The 0–0 Franck–Condon factor for ¹³⁸Ba³⁵Cl → ¹³⁸Ba³⁵Cl⁺

In the photoionization of ¹³⁸Ba³⁵Cl, each electronic state has a vibrational Hamiltonian H = −B d²/dρ² + V on ρ = r/rₑ > 0, where r is the bond length and z = 1 − 1/ρ. In cm⁻¹, for the reduced mass 27.895 u, without rotation or electron spin:

¹³⁸Ba³⁵Cl (²Σ⁺): rₑ = 2.709 Å, B = 0.08235, V = 231000z² − 292000z³ − 283000z⁴ − 110000z⁵ + 16000000z⁶, fitted to CCSD(T)/def2-TZVPP energies from 2.46 to 3.05 Å.
¹³⁸Ba³⁵Cl⁺ (¹Σ⁺): rₑ = 2.602 Å, B = 0.08926, V = 306900z² − 322000z³ − 370000z⁴ − 154000z⁵ + 16000000z⁶, fitted to CCSD(T)/def2-TZVPP energies from 2.35 to 2.95 Å.

Outside those ranges each V is only made to keep a single well. These rounded numbers define the problem. Use energy bounds to enclose q, the squared overlap in r of the two exact ground states. All claims are about this model, not about experiment.

Bounds, including any figure marked "at least", are rounded outwards (lower ones down, upper ones up), with Eckart's ε − L and α rounded up, and β − L down. Percentages, ratios and ⟨V⟩ (as ε less the kinetic energy) come from the printed numbers, but ε − L for several functions does not.

If a trial state has energy ε, and L ≤ E₀ and ε < β ≤ E₁, then Eckart's inequality limits its angle α from the ground state: sin²α ≤ (ε − L)/(β − L), in radians. A better L is Temple's, ε − σ²/(β − ε), where σ² is the energy variance. Kratzer's potential D(z − η)² supplies a first L, and β, through its levels D(1 − η)²(1 − g/n²), with g = D/B and n = v + ½ + √(g + ¼).

For ¹³⁸Ba³⁵Cl, V ≥ 185300z² (g = 2250200) gives L = 123.4, and V ≥ 185000z² gives β = 369.7. The state ρ^1671.95 exp(−1670ρ) has kinetic energy 0.08235·1670²/3342.9 = 68.7026 and ⟨V⟩ ≈ 68.9840, so ε ≤ 137.6866. Then sin²α ≤ 14.3/246.3, and α ≤ 0.244. Its energy variance is 13.73, so Temple's bound is L = 137.6273, which gives sin²α ≤ 0.0593/232.0 and α ≤ 0.0160. On a grid, uncertified, α = 0.0045.

For ¹³⁸Ba³⁵Cl⁺, V ≥ 252000z² (g = 2823200) gives L = 149.9, and V ≥ 252000z² gives β = 449.3. The state ρ^1851.8 exp(−1850ρ) has kinetic energy 0.08926·1850²/3702.6 = 82.5075 and ⟨V⟩ ≈ 82.7807, so ε ≤ 165.2882. Then sin²α ≤ 15.4/299.4, and α ≤ 0.229. Its energy variance is 12.29, so Temple's bound is L = 165.2448, which gives sin²α ≤ 0.0434/284.0 and α ≤ 0.0124. On a grid, uncertified, α = 0.0035.

In r the trial states decay as exp(−616.46364r) and exp(−710.99154r), and peak at 2.7122 and 2.6045 Å. With I(n, k) = Γ(n)/kⁿ their overlap is

I(3524.75, 1327.45518)/√(I(3344.9, 1232.92728)·I(3704.6, 1421.98308)) ≈ 0.48592 ≈ cos 1.06338.

Angles between states obey the triangle inequality, so with Temple's bounds the exact states are 1.06338 ± 0.0284 apart, and 0.212 ≤ q ≤ 0.261. The table's later rows mix in neighbouring powers of ρ, equally on both sides, and θ is the angle between the two trial states.

functions | L from | ε − L of ¹³⁸Ba³⁵Cl | α of ¹³⁸Ba³⁵Cl | ε − L of ¹³⁸Ba³⁵Cl⁺ | α of ¹³⁸Ba³⁵Cl⁺ | θ | q | width/0.2359644 | time
1 | Kratzer | 14.3 | 0.244 | 15.4 | 0.229 | 1.0634 | [0.00, 0.70] | 297% | –
1 | Temple | 0.0593 | 0.0160 | 0.0434 | 0.0124 | 1.06338 | [0.212, 0.261] | 21% | 8 ms
3 | Temple | 0.0589 | 0.0160 | 0.0431 | 0.0124 | 1.06371 | [0.212, 0.261] | 21% | 10 ms
5 | Temple | 1.68×10⁻⁵ | 0.000270 | 7.66×10⁻⁶ | 0.000165 | 1.0635715 | [0.23558, 0.23633] | 0.32% | 10 ms
7 | Temple | 3.71×10⁻⁷ | 4.00×10⁻⁵ | 1.72×10⁻⁷ | 2.47×10⁻⁵ | 1.06356783 | [0.23590, 0.23602] | 0.051% | 20 ms
9 | Temple | 3.21×10⁻⁹ | 3.72×10⁻⁶ | 9.28×10⁻¹⁰ | 1.81×10⁻⁶ | 1.063567616 | [0.2359549, 0.2359644] | 0.0040% | 30 ms

Three functions gain almost nothing over one. From 1 to 9 functions the sum of Temple's two gaps shrinks 2.5×10⁷-fold, but that of the angles, which go as their square roots, only 5100-fold. In the last row ¹³⁸Ba³⁵Cl contributes 67% of the total. Harmonic states exp(−a(r − rₑ)²/2), with a₁ = 228.221 and a₂ = 273.877 Å⁻² and centres 0.107 Å apart, would give q = [2√(a₁a₂)/(a₁ + a₂)]·exp(−0.107²a₁a₂/(a₁ + a₂)) ≈ 0.23945, too high by at least 0.0034. In the Franck–Condon approximation, at least 76.4% of the transitions leave ¹³⁸Ba³⁵Cl⁺ vibrationally excited. The nine functions put the zero-point energies in [137.66991, 137.66992] and [165.27570, 165.27571], so it changes by an amount in [27.60578, 27.60580] cm⁻¹.

Gaps and ratios use the printed bounds unless stated. Intermediate decimals and uncertified values are each rounded from full precision.